Density-matrix bounds for singlet thioformaldehyde (H₂CS) along its umbrella motion at C, (8e, 8o)

The model geometry, chosen for the singlet, is planar C2v, with these bond lengths in Å: C–S 1.61; each C–H 1.10. Angle: H1–C–H2 115°. The three bonds of C make equal angles θ with a plane through it, and are tilted rigidly, at fixed azimuths, to θ = 0°, 10°, 15°, 20°, 25°, 30° and 40°. At each point H is the Coulomb Hamiltonian of 8 electrons in the 8 natural orbitals of a ¹A′ CASSCF/cc-pVDZ solution, with 8 inner orbitals (6 a′, 2 a″) kept full. This finite model is defined by its integrals in double precision, and its lower bounds say nothing about the continuum.

Orbitals at 10° (Cs labels; main atomic weights):
1 (a′): σ(C–S, C–H); C 2s 48%, H 1s 34%
2 (a″): σ(C–H); C 2p 55%, H 1s 44%
3 (a′): σ(C–S); C 2p 46%, S 3p 42%
4 (a′): π(C–S); S 3p 55%, C 2p 41%
5 (a′): π*(C–S); C 2p 53%, S 3p 43%
6 (a′): σ*(C–S); S 3p 40%, C 2p 22%, C 2s 21%
7 (a′): σ*(C–H); H 1s 53%, C 2p 21%
8 (a″): σ*(C–H); H 1s 52%, C 2p 38%

E(θ) is H's lowest singlet eigenvalue, in millihartree (mEh) from −436.515 hartree. The correlation energy will mean its depth below the restricted Hartree–Fock solution of H that is reached from Φ, the closed-shell determinant of these orbitals with most weight in that state. How do the lower bounds hold up along this path, and do MP2 or coupled cluster fall below them?

Energy bounds are rounded outwards (lower ones down, upper ones up), and MP2, CCSD and CCSD(T) energies towards E. The bounds' gaps, and the percentages that follow, come from the printed numbers.

⟨H⟩ is linear in the one- and two-electron density matrices (the moments), so its minimum under conditions that every state obeys is a lower bound, here certified in interval arithmetic. The minimizing moments are called the optimum. With annihilators a, occupations n = a†a and their total N, ⟨B†B⟩ ≥ 0 for any linear combination B of monomials aa (D), a†a† (Q) or a†a (G). For aaa (T1) or a†aa (T2), the three-electron terms cancel in ⟨B†B + BB†⟩ ≥ 0. The moments are spin-invariant, and obey the sum rules ⟨X(N − 8)⟩ = ⟨XS_z⟩ = 0 for X = 1 or a†a.

Full CI gives the trial state Ψ (¹A′), which is numerically exact, so the gaps below are the lower bounds' own slack.
θ | natural occupations | weight of Φ | correlation energy | E ≤
0° | 1.98 1.98 1.97 1.92 0.08 0.03 0.02 0.02 | 0.93 | 105 | −116.459
10° | 1.98 1.98 1.97 1.91 0.09 0.03 0.02 0.02 | 0.92 | 107 | −107.439
15° | 1.98 1.98 1.97 1.90 0.10 0.03 0.02 0.02 | 0.92 | 109 | −96.076
20° | 1.98 1.97 1.97 1.89 0.11 0.03 0.02 0.02 | 0.91 | 113 | −79.934
25° | 1.98 1.97 1.97 1.88 0.13 0.03 0.02 0.02 | 0.91 | 117 | −58.643
30° | 1.98 1.97 1.97 1.87 0.14 0.03 0.03 0.02 | 0.90 | 121 | −31.579
40° | 1.98 1.97 1.97 1.87 0.13 0.03 0.03 0.02 | 0.90 | 124 | 43.758

Lower bounds, with each gap as a share of the correlation energy:
θ | DQ | DQG | DQG+T1 | DQG+T1+T2
0° | −613 (473%) | −131.62 (14%) | −120.29 (3.6%) | −116.889 (0.41%)
10° | −609 (469%) | −122.76 (14%) | −111.45 (3.7%) | −107.877 (0.41%)
15° | −605 (467%) | −111.63 (14%) | −100.30 (3.9%) | −96.525 (0.41%)
20° | −600 (460%) | −95.84 (14%) | −84.45 (4.0%) | −80.402 (0.41%)
25° | −595 (458%) | −75.02 (14%) | −63.51 (4.2%) | −59.137 (0.42%)
30° | −590 (462%) | −48.57 (14%) | −36.85 (4.4%) | −32.110 (0.44%)
40° | −582 (505%) | 24.83 (15%) | 37.44 (5.1%) | 43.123 (0.51%)
mean seconds | 0.3 | 0.4 | 1.0 | 7.8

Next is the DQG optimum, uncertified. An eigenvalue is the least value of a condition's mean square over B with coefficients of norm 1 (– if above −10⁻⁵).
θ | DQG gap | largest difference from Ψ's occupations | T1 eigenvalue | T2 eigenvalue | gap closed by T1
0° | 15.161 | 0.0096 | −0.0089 | −0.013 | 75%
10° | 15.321 | 0.010 | −0.0088 | −0.013 | 74%
15° | 15.554 | 0.011 | −0.0089 | −0.012 | 73%
20° | 15.906 | 0.012 | −0.0090 | −0.013 | 72%
25° | 16.377 | 0.013 | −0.0092 | −0.013 | 70%
30° | 16.991 | 0.013 | −0.0098 | −0.013 | 69%
40° | 18.928 | 0.014 | −0.011 | −0.015 | 67%

At 10°, Ψ has the leading weights |22220000⟩ 0.922, |22202000⟩ 0.036, |22111100⟩ 0.0097 (digits are occupations of that point's natural orbitals, in order). The DQG optimum violates T1, for example on orbitals 1 [σ(C–S, C–H)], 4 [π(C–S)] and 5 [π*(C–S)]. For B = a₅↑a₄↑a₁↑ (braces are anticommutators), {B†, B} = n₁↑n₄↑n₅↑ + (1−n₁↑)(1−n₄↑)(1−n₅↑) = 1 − n₁↑ − n₄↑ − n₅↑ + n₁↑n₄↑ + n₁↑n₅↑ + n₄↑n₅↑ has the mean 0.0009 in Ψ, but −0.0016 in that optimum. Alone, this inequality gives E ≥ −122.66, closing 0.7% of the gap.

That optimum also violates T2, for example on orbitals 1 [σ(C–S, C–H)], 2 [σ(C–H)] and 5 [π*(C–S)]. Take B₁ = a†₁↓a₅↓a₂↑ and B₂ = a†₂↓a₅↓a₁↑.
rounded mean of | Ψ | DQG
{B₁†, B₁} = (1−n₁↓)n₂↑n₅↓ + n₁↓(1−n₂↑)(1−n₅↓) = n₁↓ − n₁↓n₂↑ − n₁↓n₅↓ + n₂↑n₅↓ | 0.0093 | 0.0116
{B₂†, B₂} = n₁↑(1−n₂↓)n₅↓ + (1−n₁↑)n₂↓(1−n₅↓) | 0.0055 | 0.0001
{B₁†, B₂} = −[n₅↓ + (1−n₅↓)]a†₂↑a†₂↓a₁↓a₁↑ = −a†₂↑a†₂↓a₁↓a₁↑ | −0.0033 | −0.0045
In the last column the cross term's size exceeds the Cauchy–Schwarz limit √(0.0116×0.0001) = 0.0011. For B = B₁ + 2B₂, ⟨B†B + BB†⟩ = 0.0116 + 4×0.0001 − 4×0.0045 = −0.0060, against 0.0181 in Ψ. Alone, this 2×2 block gives E ≥ −122.73, closing 0.2% of the gap.

At 40°, where the DQG gap is largest in mEh, Ψ has the leading weights |22220000⟩ 0.898, |22202000⟩ 0.053, |21211010⟩ 0.0099. The DQG optimum violates T1, for example on orbitals 2 [σ(C–S)], 4 [π(C–S)], 5 [π*(C–S)] and 7 [σ*(C–S)]. Take B₁ = a₅↓a₅↑a₂↑ and B₂ = a₇↑a₅↑a₄↓.
rounded mean of | Ψ | DQG
{B₁†, B₁} = n₂↑n₅↑n₅↓ + (1−n₂↑)(1−n₅↑)(1−n₅↓) = 1 − n₂↑ − n₅↑ − n₅↓ + n₂↑n₅↑ + n₂↑n₅↓ + n₅↑n₅↓ | 0.0631 | 0.0668
{B₂†, B₂} = n₄↓n₅↑n₇↑ + (1−n₄↓)(1−n₅↑)(1−n₇↑) | 0.0054 | −0.0003
{B₁†, B₂} = [n₅↑ + (1−n₅↑)]a†₂↑a†₅↓a₇↑a₄↓ = a†₂↑a†₅↓a₇↑a₄↓ | −0.0120 | −0.0150
The last column's −0.0003 for B₂ is already impossible, and the cross term makes it worse. For B = B₁ + 3B₂, ⟨B†B + BB†⟩ = 0.0668 − 9×0.0003 − 6×0.0150 = −0.0259, against 0.0397 in Ψ. Alone, this 2×2 block gives E ≥ 25.06, closing 1.2% of the gap.

That optimum also violates T2, for example on orbitals 2 [σ(C–S)], 4 [π(C–S)], 5 [π*(C–S)] and 7 [σ*(C–S)]. Take B₁ = a†₄↓a₇↑a₄↑ and B₂ = a†₂↓a₅↑a₄↑.
rounded mean of | Ψ | DQG
{B₁†, B₁} = n₄↑(1−n₄↓)n₇↑ + (1−n₄↑)n₄↓(1−n₇↑) = n₄↓ − n₄↑n₄↓ + n₄↑n₇↑ − n₄↓n₇↑ | 0.0102 | 0.0084
{B₂†, B₂} = (1−n₂↓)n₄↑n₅↑ + n₂↓(1−n₄↑)(1−n₅↑) | 0.0022 | −0.0004
{B₁†, B₂} = −[n₄↑ + (1−n₄↑)]a†₂↓a†₇↑a₅↑a₄↓ = −a†₂↓a†₇↑a₅↑a₄↓ | 0.0023 | 0.0036
The last column's −0.0004 for B₂ is already impossible, and the cross term makes it worse. For B = B₁ − 2B₂, ⟨B†B + BB†⟩ = 0.0084 − 4×0.0004 − 4×0.0036 = −0.0076, against 0.0098 in Ψ. Alone, this 2×2 block gives E ≥ 24.86, closing 0.2% of the gap.

MP2, CCSD (iterated from the CISD amplitudes) and CCSD(T) are floating-point values for the same H, on the restricted Hartree–Fock solution that Φ relaxes to.
θ | HOMO–LUMO gap (hartree) | MP2 | CCSD | CCSD(T)
0° | 0.55 | −97.6 | −115.13 | −115.96
10° | 0.54 | −88.1 | −106.08 | −106.91
15° | 0.53 | −76.1 | −94.68 | −95.50
20° | 0.51 | −59.4 | −78.48 | −79.30
25° | 0.50 | −37.6 | −57.08 | −57.92
30° | 0.49 | −10.4 | −29.87 | −30.75
40° | 0.49 | 63.5 | 45.9 | 44.74
All the values shown lie above the upper bounds, and so above E.

One point's lower bound and another's upper bound enclose E(40°) − E(0°), which the trial energies put at 160.217.
conditions | at least | at most | width over that
DQG | 24.83 − (−116.459) = 141.289 | 43.758 − (−131.62) = 175.378 | 21%
DQG+T1 | 37.44 − (−116.459) = 153.899 | 43.758 − (−120.29) = 164.048 | 6.3%
DQG+T1+T2 | 43.123 − (−116.459) = 159.582 | 43.758 − (−116.889) = 160.647 | 0.66%
DQG+T1 proves that 0° is the lowest of these points in this orbital space, whereas DQG cannot rule out 10°.